The binding threshold of a Morse-like well

(a) A particle on the line has H = −d²/dx² + V with V = gP and P = e^(−4x) − 3e^(−2x) + (1/2)e^(−x) (ħ²/2m = 1). Enclose the coupling g* > 0 above which it has a negative level.
(b) As in (a), with P = e^(−4x) − 4e^(−2x) + (1/2)e^(−x).

Bounds are rounded outwards (lower ones down, upper ones up). Gaps and percentages come from the rounded numbers as printed.

(a) Put y = e^(−x) > 0, so that y′ = −y and P = y⁴ − 3y² + y/2. For real W(x), integrating ‖ψ′ + Wψ‖² by parts gives H = A†A + U, with A = d/dx + W and U = V + W′ − W². As A†A ≥ 0, H ≥ inf U, and a number lies under U if the difference can be written with no negative term. If U ≥ 0 at some g, nothing binds there or at any smaller g.

At g = 2/3, W = y/10 − 4y²/5 has
  W′ = 8y²/5 − y/10 and W² = 16y⁴/25 − 4y³/25 + y²/100
  U = 2y⁴/75 + 4y³/25 − 41y²/100 + 7y/30 = y(y − 1)²(2y/75 + 253/1200) + (1/400)y(y − 3)² ≥ 0
so g* ≥ 2/3.

Take ψ = (1 + 4y)φ with φ = y^(1/6) e^(−2y). Averaging over the normalized φ², ⟨yⁿ⁺¹⟩/⟨yⁿ⟩ = (3n + 1)/12, so ⟨y⟩ = 1/12, ⟨y²⟩ = 1/36, ⟨y³⟩ = 7/432, ⟨y⁴⟩ = 35/2592, ⟨y⁵⟩ = 455/31104 and ⟨y⁶⟩ = 455/23328. Then
  kinetic = ⟨64y⁴ − 128y³/3 + 40y²/9 + 8y/9 + 1/36⟩ = 70/81 − 56/81 + 10/81 + 2/27 + 1/36 = 43/108
  potential/g = ⟨16y⁶ + 8y⁵ − 47y⁴ − 16y³ + y² + y/2⟩ = 455/1458 + 455/3888 − 1645/2592 − 7/27 + 1/36 + 1/24 = −9223/23328
so it binds once g > (43/108)/(9223/23328) = 9288/9223, and g* ≤ 9288/9223 < 1.008.

So 0.666 ≤ g* ≤ 1.008, a gap of 42% of g* itself. Numerically (uncertified) g* ≈ 0.8096. On the same scale the lower bound misses it by 18%, and the upper by 25%.

(b) Put y = e^(−x) > 0, so that y′ = −y and P = y⁴ − 4y² + y/2.

At g = 3/10, W = 7y/125 − 13y²/25 has
  W′ = 26y²/25 − 7y/125 and W² = 169y⁴/625 − 182y³/3125 + 49y²/15625
  U = 37y⁴/1250 + 182y³/3125 − 2549y²/15625 + 47y/500 = (37/1250)y²(y − 1)² + (367/3125)y(y − 5/6)² + 281y²/93750 + 14y/1125 ≥ 0
so g* ≥ 3/10.

Take ψ = (1 + 3y)φ with φ = y^(1/6) e^(−5y/3). Averaging over the normalized φ², ⟨yⁿ⁺¹⟩/⟨yⁿ⟩ = (3n + 1)/10, so ⟨y⟩ = 1/10, ⟨y²⟩ = 1/25, ⟨y³⟩ = 7/250, ⟨y⁴⟩ = 7/250, ⟨y⁵⟩ = 91/2500 and ⟨y⁶⟩ = 182/3125. Then
  kinetic = ⟨25y⁴ − 55y³/3 + 61y²/36 + 11y/18 + 1/36⟩ = 7/10 − 77/150 + 61/900 + 11/180 + 1/36 = 103/300
  potential/g = ⟨9y⁶ + 6y⁵ − 35y⁴ − 39y³/2 − y² + y/2⟩ = 1638/3125 + 273/1250 − 49/50 − 273/500 − 1/25 + 1/20 = −2417/3125
so it binds once g > (103/300)/(2417/3125) = 12875/29004, and g* ≤ 12875/29004 < 0.444.

So 0.300 ≤ g* ≤ 0.444, a gap of 40% of g* itself. Numerically (uncertified) g* ≈ 0.3577. On the same scale the lower bound misses it by 16%, and the upper by 24%.